Weighted cluster bounds for the extended Hubbard model on the strained honeycomb lattice at n = 7/8

Spin-½ electrons move on an infinite two-dimensional lattice with sites A and B in each cell. Each cell's bonds, with the far end's cell offset in brackets, are of two types:
  α (zigzag chains): B–A(1,0), B–A(0,1), with t = 1, V = 3
  β (between chains): A–B, with t = 0.7, V = 2.1
Each site has three bonds.

  H = Σ_bonds [−t T_ij + V n_i n_j] + Σ_sites U d_i,

with T_ij = Σ_σ (c†_iσ c_jσ + h.c.), n_i = n_i↑ + n_i↓ and d_i = n_i↑ n_i↓. Here U = 6. There are n = 7/8 electrons per site, or 7/4 per cell, and e is the ground-state energy per site. How well do clusters of 2 to 8 sites bound e from below?

Bounds are rounded outwards (lower ones down, upper ones up), and levels are rounded down unless marked “about”. Unless stated otherwise, gaps and percentages come from the printed numbers.

Single bonds. Sharing each site's terms equally among its bonds writes H − μ Σ n_i, with μ = 4.3, as a sum of two-site operators h.
  α, 2 per cell: h = −T_12 + 3 n_1 n_2 + 2(d_1 + d_2) − (43/30)(n_1 + n_2). Its covalent and even ionic singlets form [[2/15, −2], [−2, −13/15]]. With N = 0 to 4 electrons the lowest levels are 0, −73/30, −11/30 − 0.5√17 ≥ −2.4283, 2.7 and 154/15.
  β, 1 per cell: h = −0.7 T_12 + 2.1 n_1 n_2 + 2(d_1 + d_2) − (43/30)(n_1 + n_2). Its covalent and even ionic singlets form [[−23/30, −1.4], [−1.4, −13/15]]. The levels are 0, −32/15, −49/60 − 0.05√785 ≥ −2.2176, 1.2 and 20/3.
A cell has ⟨Σ n_i⟩ = 1.75, so e ≥ [2 × (−2.4334) − 2.2176 + 4.3 × 1.75]/2 = 0.2203.

Upper bounds come from trial states. Uncorrelated sites, filled at random so as to minimize just the on-site terms, have energy 3969/1280. A Hartree–Fock state in a tripled cell (local spins up to 0.25, a net spin of 0.06 per site, densities that differ by up to 1.66 on equivalent sites) gives e ≤ 1.8660. Separate strips holding 11/12 of the bonds, in matrix-product states of bond dimension 120, give e ≤ 1.8934. A gap is the distance from a lower bound to 1.8660, relative to the energy 3969/1280 − 1.8660 ≈ 1.2348 gained over the uncorrelated sites.

Anderson's clusters. Averaging a ground state over the lattice's symmetries keeps its energy and gives equivalent terms equal means. All sites are equivalent. So if a cluster operator h has the same total coefficient, for each type of term, as one cell of H − μ Σ n_i, then 2e − 1.75μ = ⟨h⟩, which is at least the lowest level λ of h over all sectors of particle number and Sᶻ. Each bound has its own best μ, and a cluster's means refer to a mixture of the lowest states of h with the right density. The table gives the lower bound on e when each total is shared equally, and when the shares are optimized. Sites are named by position, so B10 is site B of cell (1,0).
row | sites | shape | bonds | largest sector | equal weights | optimized | gap | seconds
(a) | A00 B00 A01 | path | 1α 1β | 9 | 0.3809 | 0.8425 | 83% | <0.1
(b) | A00 B00 A01 A10 | star | 2α 1β | 36 | 0.4142 | 1.4238 | 36% | <0.1
(c) | B00 A01 B01 A10 A11 | path | 3α 1β | 100 | 0.8810 | 1.2363 | 51% | 0.2
(d) | A01 B01 A02 B10 A11 | tree | 3α 1β | 100 | 0.6389 | 1.4714 | 32% | 0.2
(e) | B00 A01 B01 A10 B10 A11 | 6-ring | 4α 2β | 400 | 1.4187 | 1.4389 | 35% | 0.3
(f) | B01 B10 A11 B11 A12 A21 | tree | 4α 1β | 400 | 0.7052 | 1.5106 | 29% | 0.3
(g) | B00 A01 B01 A02 A10 B10 A11 | 6-ring, one dangling site | 5α 2β | 1225 | 1.1473 | 1.5400 | 26% | 2
(h) | B01 A02 B10 A11 B11 A12 A21 | tree | 5α 1β | 1225 | 0.7631 | 1.5429 | 26% | 2
(i) | B01 A02 B02 B10 A11 B11 A12 A21 | 6-ring, two dangling sites | 6α 2β | 4900 | 1.1169 | 1.5875 | 23% | 8
(j) | A01 B01 A02 B10 A11 B11 A12 A21 | tree | 5α 2β | 4900 | 0.7249 | 1.5667 | 24% | 9
With equal weights (f), (g), (h), (i) and (j) each lose to some smaller cluster. Optimized, (b) with 4 sites beats every equal-weight row. At equal size, optimized (f) beats (e) and (h) beats (g) despite having fewer bonds.

Number the sites as listed, from 1. Row (a) has bonds α 23, β 12. Its optimized weights, at μ = 6.87, round to
  h = −2 T_23 − 0.7 T_12 + 1.13 d_1 + 6.76 d_2 + 4.11 d_3 + 6 n_2 n_3 + 2.1 n_1 n_2 − 2.43 n_1 − 6.91 n_2 − 4.4 n_3.
With 0, 1, 2, … electrons the lowest levels are about 0.00, −8.08, −10.340, −10.335, −10.332, 0.06, 16.92. The proved minimum gives e ≥ [−10.3404 + 6.87 × 1.75]/2 ≥ 0.8410. A separate certificate, not shown, has less rounded coefficients, and its own minimum over all particle numbers gives 0.8425.

Row (d) has bonds α 23 25 45, β 12. Its optimized weights, at μ = 7.53, round to
  h = −0.83 T_23 − 0.92 T_25 − 0.25 T_45 − 0.7 T_12 + 1.87 d_1 + 4.26 d_2 + 1.68 d_3 + 0.63 d_4 + 3.56 d_5 + 1.9 n_2 n_3 + 3.09 n_2 n_5 + 1.01 n_4 n_5 + 2.1 n_1 n_2 − 2.31 n_1 − 6.06 n_2 − 1.94 n_3 − 0.73 n_4 − 4.02 n_5.
The levels are about 0.00, −6.64, −9.71, −10.229, −10.235, −10.204, −10.240, −8.99, −7.00, 1.60, 14.28. The proved minimum gives e ≥ [−10.2397 + 7.53 × 1.75]/2 = 1.4689. A separate certificate with less rounded coefficients gives 1.4714.

Row (f) has bonds α 13 23 45 46, β 34. Its optimized weights, at μ = 7.42, round to
  h = −2(T_13 + T_23 + T_45 + T_46)/4 − 0.7 T_34 + 4.35(d_1 + d_2 + d_5 + d_6)/4 + 7.65(d_3 + d_4)/2 + 6(n_1 n_3 + n_2 n_3 + n_4 n_5 + n_4 n_6)/4 + 2.1 n_3 n_4 − 5.35(n_1 + n_2 + n_5 + n_6)/4 − 9.49(n_3 + n_4)/2.
The levels are about 0.00, −5.56, −8.64, −9.33, −9.962, −9.963, −9.965, −9.16, −8.42, −6.38, −2.72, 4.67, 14.72. The proved minimum gives e ≥ [−9.9649 + 7.42 × 1.75]/2 ≥ 1.5100. A separate certificate with less rounded coefficients gives 1.5106.

Row (h) has bonds α 12 14 34 56 57, β 45. In its certificate, at μ = 7.22, h is the sum over rows of the coefficient times the average of the operators.
operators | equal share | mean at equal shares (uncertified) | optimized coefficient, rounded
T_ij on α bonds, total −2:
  T_12 | 1/5 | 1.71 | −0.21
  T_14 | 1/5 | 0.48 | −0.55
  T_34 | 1/5 | 1.05 | −0.47
  T_56, T_57 | 2/5 | 0.73 | −0.77
d_i, total 12:
  d_1 | 1/7 | 0.09 | 2.03
  d_2 | 1/7 | 0.33 | 0.11
  d_3 | 1/7 | 0.18 | 0.59
  d_4 | 1/7 | 0.05 | 4.42
  d_5 | 1/7 | 0.02 | 3.12
  d_6, d_7 | 2/7 | 0.19 | 1.73
n_i n_j on α bonds, total 6:
  n_1 n_2 | 1/5 | 0.52 | 0.6
  n_1 n_4 | 1/5 | 0.18 | 2.01
  n_3 n_4 | 1/5 | 0.35 | 1.24
  n_5 n_6, n_5 n_7 | 2/5 | 0.27 | 2.15
n_i, total −14.44:
  n_1 | 1/7 | 0.71 | −2.27
  n_2 | 1/7 | 1.22 | −0.21
  n_3 | 1/7 | 1.11 | −0.84
  n_4 | 1/7 | 0.46 | −5.03
  n_5 | 1/7 | 0.29 | −3.98
  n_6, n_7 | 2/7 | 1.17 | −2.11
The terms that leave no choice add −0.7 T_45 + 2.1 n_4 n_5.
The levels are about 0.00, −5.51, −8.20, −8.99, −9.510, −9.553, −9.560, −9.529, −9.537, −8.28, −6.98, −4.82, −1.49, 5.16, 15.52. The proved minimum gives e ≥ [−9.5598 + 7.22 × 1.75]/2 = 1.5376. A separate certificate with less rounded coefficients gives 1.5429. Equal weights let ⟨T_12⟩ exceed ⟨T_14⟩ by 1.23, and the optimum brings both to about 0.86.

Reweighting (h) gains 0.7798, or 71% of its gap at equal weights. By the unrounded bounds of separate runs, reweighting only n_i gives 78% of that gain, only d_i gives 20%, only n_i n_j gives 12% and only T_ij gives 11%. Reweighting all but n_i gives 54%, all but d_i gives 91%, all but n_i n_j gives 99% and all but T_ij gives 98%.

The gap 0.3231 of (h) splits among the terms of H by the difference of their uncertified means:
term | coefficient per site | mean in the bound | in the best trial state | part of the gap
T_ij on α bonds | −1 | 0.8638 | 0.6080 | 0.2558
T_ij on β bonds | −0.35 | 0.6872 | 0.3474 | 0.1189
d_i | 6 | 0.2833 | 0.3214 | 0.2286
n_i n_j on α bonds | 3 | 0.2271 | 0.1567 | −0.2112
n_i n_j on β bonds | 1.05 | 0.2535 | 0.1878 | −0.0690

Result: 1.5875 ≤ e ≤ 1.8660, a gap of 23%. The lower bound comes from row (i), by a separate certificate that is not shown.